Be³⁺ beside a point charge of −3 at a separation of 1, lowest π state: a short moment bootstrap, with its complete proof

An electron moves around two fixed point charges on the z axis: A, of charge 4, at z = −0.5, and B, of charge −3, at z = 0.5. Its distances are a from A and b from B. E is the lowest level with angular momentum 1 about the z axis. In atomic units, without the constant Coulomb energy between A and B,
  H = −∇²/2 + V, with V = 3/b − 4/a.
A large variational calculation gives a computed E, which guides the searches but is not used in the proofs. The task is to bound E from both sides without a basis set, by a proof that can be checked by hand.

The configurations are |a − b| ≤ 1 ≤ a + b. Let c = (a² + b² − 1)/(2ab), the cosine of the angle between the directions to A and B. The lowest state is unique and has no nodes beyond those that its symmetry forces, so it is χ times a function of a and b, where χ = x + iy. As ∇²χ = 0, ∇²(χf) = χΔf, where Δf = ∇²f + 2∇χ·∇f/χ. Then
  |∇a|² = 1, |∇b|² = 1, ∇a·∇b = c, Δa = 4/a, Δb = 4/b.

Let ψ be the lowest state, ⟨X⟩ the mean of X with weight |ψ|², and g = ∇ ln(ψ/χ). For any function f, ⟨f(H − E)⟩ = 0, which after integrating by parts reads
  ⟨f|g|²/2 + f(V − E) − Δf/4⟩ = 0.
For any vector field Y, integrating by parts gives
  ⟨Y·g + div Y/2⟩ = 0,
where div includes the weight |χ|², so that div(h∇v) = ∇h·∇v + hΔv. Here Y and ∇f must stay bounded near the charges, have no jumps, and grow at most like a power, so that no boundary term is left. The bootstrap keeps a few of these identities, forgets that they come from a wave function, and allows any probability distribution of the configuration and of g that satisfies them. The bound is the lowest energy of any allowed distribution. An identity that this distribution already satisfies can't improve it alone. One that it violates may not either, if other distributions tie with it. To prove a bound, add the identities with multipliers, so that f and Y become sums. Completing the square in g gives
  ⟨f(V − E) − Δf/4 + div Y/2 − |Y|²/(2f)⟩ ≤ 0, provided that f ≥ 0.
So if the function in these brackets is nowhere negative with E₀ in place of E, then (E − E₀)⟨f⟩ ≥ 0, and E ≥ E₀. “Proved” means that this was verified rigorously for all configurations by Bernstein subdivision. Proved bounds are rounded outwards, the window comes from the printed bounds, and its percentage is rounded up. Limits are for ε → 0⁺, and a vanishing probability can still add to a mean that is large there. The distributions are rounded, so they meet even the kept identities only to within about 3% of their terms.

Each round scans a list of 18 simple identities for single additions, taking each f with its matching Y. It also looks for groups, by adding all the identities up to some degree and, if they gain, dropping the least useful in turn. It sets aside additions that gain too little, are numerically doubtful, or would bring more than 6 new identities or 11 in all. Of the rest it keeps the one with the largest estimate of ln(old gap/new gap)/(n + 1), even if another has a better bound. Here n is the number of identities added, and the gap is to the computed E. Any other additions shown are picked afterwards, and only if their bounds are worse and don't nearly tie. The tests on the distributions also come afterwards, and play no part in the choice.

Start with (1), (2) and (3):
  (1) f = 1: ⟨|g|²⟩/2 + 3⟨1/b⟩ − 4⟨1/a⟩ − E = 0.
  (2) Y = ∇a: ⟨∇a·g⟩ + 2⟨1/a⟩ = 0.
  (3) Y = ∇b: ⟨∇b·g⟩ + 2⟨1/b⟩ = 0.
With f = 1 and Y = 2.1∇a − 0.7∇b, E ≥ −0.99 is proved.

Round 1. Some of the candidate identities:
  (4) f = b: ⟨b|g|²⟩/2 − ⟨1/b⟩ + 3 − 4⟨b/a⟩ − E⟨b⟩ = 0.
Adding identities to those kept so far would give (computed):
  (4): E ≥ −0.40
Keep (4). With f = 1 + 0.2b and Y = 2.57∇a − 0.74∇b, E ≥ −0.401 is proved.
The allowed distribution with the lowest energy is about this one (computed), which no wave function has:
  probability 0.922 at a = 2.24, b = 3.24 (on the axis, on the side of A), with g = −1.56∇a + 0.45∇b
  probability 0.078 at a = 0.355, b = 0.645 (between A and B, on the side of A), with g = −2.28∇a + 0.66∇b

Round 2. Some of the candidate identities, tested on this distribution with E = −0.401:
  (5) Y = b∇a: ⟨b∇a·g⟩ + 2⟨b/a⟩ + ⟨c⟩/2 = 0.
    Here the left side is −3.46 + 2.95 + 0.42 ≈ −0.09.
  (6) Y = b∇b: ⟨b∇b·g⟩ + 5/2 = 0.
    Here the left side is −3.17 + 2.50 ≈ −0.67.
  (7) Y = a∇a: ⟨a∇a·g⟩ + 5/2 = 0.
    Here the left side is −2.37 + 2.50 ≈ 0.13.
Adding identities to those kept so far would give (computed):
  (5): E ≥ −0.390
  (5) and (6): E ≥ −0.313
  (6): E ≥ −0.356
  (7): E ≥ −0.387
Keep (5) and (6). The optimum is near f = 1 + 3.69b and Y = (4.18 + 5.73b)∇a + (1.13 − 2.8b)∇b.
The search goes on, and adds identities in one more round. A short proof is then sought for each round in turn, from the last back, and this is the latest round that gives one. The best bound proved along the way, by Bernstein subdivision, is E ≥ −0.305, with f = 1 + 2.2b and Y = (4.07 + 0.8a + 2.4b)∇a + (0.03 − 1.6b)∇b.

No short proof is found for E₀ = −0.32 or −0.33, so settle for E₀ = −0.35. Try larger and larger scales for the multipliers, rounding them to whole numbers one at a time and optimizing the rest again. The shortest proof found has f = 6 + 23b and Y = (27 + 35b)∇a + (6 − 17b)∇b. Then
  Δf = 92/b
  div Y = 108/a + 24/b − 85 + 140b/a + 35c
  |Y|² = (27 + 35b)² + (6 − 17b)² + 2c(27 + 35b)(6 − 17b)
  U = f(V − E₀) − Δf/4 + div Y/2 = 30/a + 7/b + 28.6 − 22b/a + 8.05b + 17.5c
No term of f is negative, so it remains to show that 2fU ≥ |Y|². Multiply by D = 10ab, which is positive:
  2DU = −175 + 140a + 600b + 175a² + 572ab − 265b² + 161ab²
  D|Y|² = −1620 + 2490b + 1620a² + 7650ab + 7570b² − 2490a²b + 16860ab² − 2490b³ − 5950a²b² + 15140ab³ − 5950b⁴
  N = D(2fU − |Y|²) = 570 + 840a − 2915b − 570a² − 998ab + 4640b² + 6515a²b − 2738ab² − 3605b³ + 5950a²b² − 11437ab³ + 5950b⁴
Put a = 1 − v + w and b = v + w, with 0 ≤ v ≤ 1 and w ≥ 0. Then
  N = 840 + 2902v + 2302w − 4750v² + 16844vw + 19314w² − 17689v³ − 60803v²w − 42479vw² + 635w³ + 23337v⁴ + 46674v³w + 23800v²w² + 926vw³ + 463w⁴
Rounding each coefficient down gives N ≥ Q, where
  Q = 840 + 2900v + 2300w − 4750v² + 16800vw + 19300w² − 17700v³ − 60900v²w − 42500vw² + 635w³ + 23300v⁴ + 46600v³w + 23800v²w² + 926vw³ + 463w⁴
    = 20(2 − 3v)²(35v + w + 100v² + 150vw) + 25w(1 − 2v²)²(64 + 21vw) + 210(2 − 5v²)² + 50(1 − v)²(167w² + 3v³) + 5(1 − v)³(20v + 124w + 30v² + 1380vw + 2190w² + 32v²w + 1305vw² + 435v²w²) + 635w³ + 926vw³ + 463w⁴ + 20v⁴w + 160v⁵w + 75v⁵w²
In the final forms, every term is a product of squares and of factors that are nonnegative in the allowed ranges, so N ≥ 0 everywhere, and E ≥ −0.35.

For an upper bound, try ψ = χP exp(−S), with S = α(a + b) and P a polynomial. With the parameters optimized (computed), a constant polynomial gives −0.1231. Add up to three more terms, one at a time, for as long as each closes at least 5% of the gap to the computed E and leaves the working short.
For the first of them, 13 candidates are tried. The best, and a few of those that do clearly worse, would give:
  (a − b)³: −0.1700
  (a − b)²: −0.1231
  a: −0.1273
Keep (a − b)³.
The other 12 are tried for the next term, and are listed in the same way:
  ab: −0.1701
  b: −0.1740
  (a + b)²: −0.1702
  a⁴: −0.1700
  b⁴: −0.1876
Keep b⁴.
The other 11 are tried for the next term, and are listed in the same way:
  b³: −0.1905
  a⁴: −0.2084
  a³: −0.2006
Keep a⁴.

Take S = a + b and P = 13 − 15(a − b)³ + 3b⁴ − a⁴. By the variational principle E ≤ ⟨WP² + |∇P|²/2⟩/⟨P²⟩, where ⟨X⟩ is now the mean of X with weight |χ|² exp(−2S). Here
  W = V + ΔS/2 − |∇S|²/2 = −2/a + 5/b − 1 − c
  P² = 169 − 390a³ + 1170a²b − 1170ab² + 390b³ − 26a⁴ + 78b⁴ + 225a⁶ − 1350a⁵b + 3375a⁴b² − 4500a³b³ + 3375a²b⁴ − 1350ab⁵ + 225b⁶ + 30a⁷ − 90a⁶b + 90a⁵b² − 30a⁴b³ − 90a³b⁴ + 270a²b⁵ − 270ab⁶ + 90b⁷ + a⁸ − 6a⁴b⁴ + 9b⁸
  |∇P|²/2 = 2025a⁴(1 − c) + 8100a³b(c − 1) + 12150a²b²(1 − c) + 8100ab³(c − 1) + 2025b⁴(1 − c) + 180a⁵(1 − c) + 360a⁴b(c − 1) + 180a³b²(1 − c) + 540a²b³(1 − c) + 1080ab⁴(c − 1) + 540b⁵(1 − c) + 8a⁶ + 72b⁶ − 48a³b³c
Put a = 0.5(λ + μ) and b = 0.5(λ − μ). The volume element times |χ|² is proportional to (1 − μ²)(λ² − 1)(λ² − μ²), with μ from −1 to 1 and λ from 1 to ∞. Every integrand is then a polynomial times exp(−kλ), and the integrals Aₙ of λⁿ exp(−kλ) obey Aₙ = A₀ + nAₙ₋₁/k.
With the exact means, ⟨P²⟩ ≈ 3229.7 and ⟨WP² + |∇P|²/2⟩ ≈ −668.53, which proves E ≤ −0.2069.

Together, −0.35 ≤ E ≤ −0.2069, a window of 0.1431. The continuum for this symmetry starts at 0, so the state is bound, and the window is at most 70% of its binding energy.